Charge transfer with three strictly correlated electrons on 9 sites of a triangular lattice

A finite lattice model has three electrons, at most one per site. Along two unit vectors at 60°, the sites are A (0,0), B (1,0), C (7,0), D (8,0), E (7,1), F (5,2), G (6,2), H (7,2), J (7,3):

  A B           C D
                 E
              F G H
                   J

The screened pair energy 200 exp(−r/2)/r is rounded to w = 121, 49, 37, 20, 15, 3, 2, 1, 1, 1, 1, 1, 0, 0, 0, 0 at squared distances r² = 1, 3, 4, 7, 9, 28, 36, 39, 43, 49, 52, 57, 63, 64, 67, 79. For 0 ≤ x ≤ 0.5 the mean occupations are ρ = A x, B x, C 0.3, D 0.3, E 0.5 − x, F 0.4, G 0.8 − x, H 0.4, J 0.3. A plan is a mixture of configurations (lists of occupied sites) with these means, and V(x) is the least mean repulsion of any plan.

The pair energies are
    B C   D   E  F   G   H   J
A 121 1   0   1  1   1   0   0
B     2   1   1  3   1   1   0
C       121 121 37  49  37  15
D           121 20  37  49  20
E               49 121 121  37
F                  121  37  20
G                      121  49
H                          121

Lower bounds. For a potential u on the sites, let c be the least of repulsion minus summed u over the 84 configurations. Averaging over a plan gives V(x) ≥ c + Σ u_i ρ_i(x), a line of slope u_A + u_B − u_E − u_G. Each u below is optimal at the stated x, and a configuration that attains c is in brackets.
1. At x = 0, u = (0, 0, 156, 156, 257, 156, 257, 185, 84) has c = 123 − 514 = −391 (AEG) and Σuρ = 589.3 − 514x, so V ≥ 198.3 − 514x.
2. At x = 0.5, u = (0, 1, 56, 43, 77, 56, 89, 76, 54) has c = 51 − 145 = −94 (ACG) and Σuρ = 208.4 − 165x, so V ≥ 114.4 − 165x.
3. Lines 1 and 2 cross at x ≈ 0.24, where u = (0, 1, 73, 66, 150, 73, 157, 150, 68) has c = 38 − 223 = −185 (ACH) and Σuρ = 351.9 − 306x, so V ≥ 166.9 − 306x.
4. Lines 1 and 3 cross at x ≈ 0.15, where u = (0, 0, 85, 80, 176, 151, 247, 175, 79) has c = 123 − 423 = −300 (AEG) and Σuρ = 489.2 − 423x, so V ≥ 189.2 − 423x.
5. Lines 2 and 3 cross at x ≈ 0.37, where u = (0, 2, 70, 58, 104, 70, 111, 100, 64) has c = 38 − 170 = −132 (ACH) and Σuρ = 266.4 − 213x, so V ≥ 134.4 − 213x.
6. Lines 3 and 4 cross at x ≈ 0.19, where u = (0, 0, 74, 69, 154, 140, 225, 153, 68) has c = 38 − 294 = −256 (ADG) and Σuρ = 437.5 − 379x, so V ≥ 181.5 − 379x.
7. Lines 3 and 5 cross at x ≈ 0.35, where u = (0, 2, 73, 65, 149, 73, 156, 149, 68) has c = 38 − 222 = −184 (ACH) and Σuρ = 349.9 − 303x, so V ≥ 165.9 − 303x.
8. Lines 2 and 5 cross at x ≈ 0.42, where u = (0, 1, 64, 51, 93, 64, 105, 92, 62) has c = 51 − 169 = −118 (ACG) and Σuρ = 246 − 197x, so V ≥ 128 − 197x.

Upper bounds. At both ends, and wherever the highest line changes, a plan attains it:
x = 0: 0.3 CGH + 0.2 DFG + 0.2 EGJ + 0.1 DEG + 0.1 EFH + 0.1 EFJ costs 0.3·207 + 0.2·178 + 0.2·207 + 0.1·279 + 0.1·207 + 0.1·106 = 198.3.
Lines 1 and 4, x = 9.1/91 = 0.1: 0.3 CGH + 0.2 EFJ + 0.1 AEG + 0.1 BEG + 0.1 DFG + 0.1 DFH + 0.1 DGJ costs 0.3·207 + 0.2·106 + 0.1·123 + 0.1·123 + 0.1·178 + 0.1·106 + 0.1·106 = 146.9.
Lines 4 and 6, x = 7.7/44 = 0.175: 0.3 CFH + 0.25 DGJ + 0.175 BEG + 0.1 AEG + 0.075 AGH + 0.05 EFJ + 0.025 DFG + 0.025 DFH costs 0.3·111 + 0.25·106 + 0.175·123 + 0.1·123 + 0.075·122 + 0.05·106 + 0.025·178 + 0.025·106 = 115.175.
Lines 6 and 3, x = 14.6/73 = 0.2: 0.3 CFH + 0.2 BEG + 0.2 DGJ + 0.1 ADG + 0.1 AGH + 0.1 EFJ costs 0.3·111 + 0.2·123 + 0.2·106 + 0.1·38 + 0.1·122 + 0.1·106 = 105.7.
Lines 3 and 7, x = 1/3: 0.3 BDG + 0.2 AFH + 1/6 EFJ + 2/15 ACH + 2/15 CGJ + 1/30 BGH + 1/30 CFH costs 0.3·39 + 0.2·38 + (1/6)·106 + (2/15)·38 + (2/15)·113 + (1/30)·123 + (1/30)·111 = 64.9.
Lines 7 and 5, x = 31.5/90 = 0.35: 0.3 BDG + 0.25 AFH + 0.15 CGJ + 0.15 EFJ + 0.1 ACH + 0.05 BCH costs 0.3·39 + 0.25·38 + 0.15·113 + 0.15·106 + 0.1·38 + 0.05·40 = 59.85.
Lines 5 and 8, x = 6.4/16 = 0.4: 0.3 AFH + 0.3 BDG + 0.1 ACH + 0.1 BEJ + 0.1 CFJ + 0.1 CGJ costs 0.3·38 + 0.3·39 + 0.1·38 + 0.1·38 + 0.1·72 + 0.1·113 = 49.2.
Lines 8 and 2, x = 13.6/32 = 0.425: 0.275 BDG + 0.25 AFH + 0.15 ACH + 0.15 CFJ + 0.075 BEJ + 0.075 BGJ + 0.025 ADG costs 0.275·39 + 0.25·38 + 0.15·38 + 0.15·72 + 0.075·38 + 0.075·50 + 0.025·38 = 44.275.
x = 0.5: 0.4 AFH + 0.3 BDG + 0.2 BCJ + 0.1 ACJ costs 0.4·38 + 0.3·39 + 0.2·17 + 0.1·16 = 31.9.
Mixing neighbouring plans attains it in between, so V is exact throughout. Its greatest sag below its end-to-end chord is 26.04, and relative to that the largest gap was 71% with 2 lines, 18% with 3, 8.2% with 4, 2.6% with 5 and 1.0% with 6 or 7.

At a kink two potentials are optimal, so their difference stops a combination of counts n from fluctuating:
x | slope | in every optimal plan
0.1 | −514 → −423 | 10n(AB) + 5n(FJ) − 61n(C) − 66n(D) − 71n(E) = −61, and also n(CDE) = 1
0.175 | −423 → −379 | n(AB) − n(EGH) = −1
0.2 | −379 → −306 | 4n(B) + 3n(AJ) + 2n(C) − n(E) − 64n(F) − 65n(G) = −62, and also n(FG) = 1
1/3 | −306 → −303 | 2n(B) + n(ACFJ) = 2
0.35 | −303 → −213 | 45n(AB) + 42n(CF) + 41n(J) + 38n(D) − 4n(H) = 83, and also n(ABJ) = 1
0.4 | −213 → −197 | 6n(A) + 5n(B) + 4n(J) − n(D) − 2n(H) − 5n(E) = 4, and also n(ADJ) = 1
0.425 | −197 → −165 | n(AB) − n(EGH) = 0
For any bias b between −514 and −423, V(x) − bx is least at x = 0.1.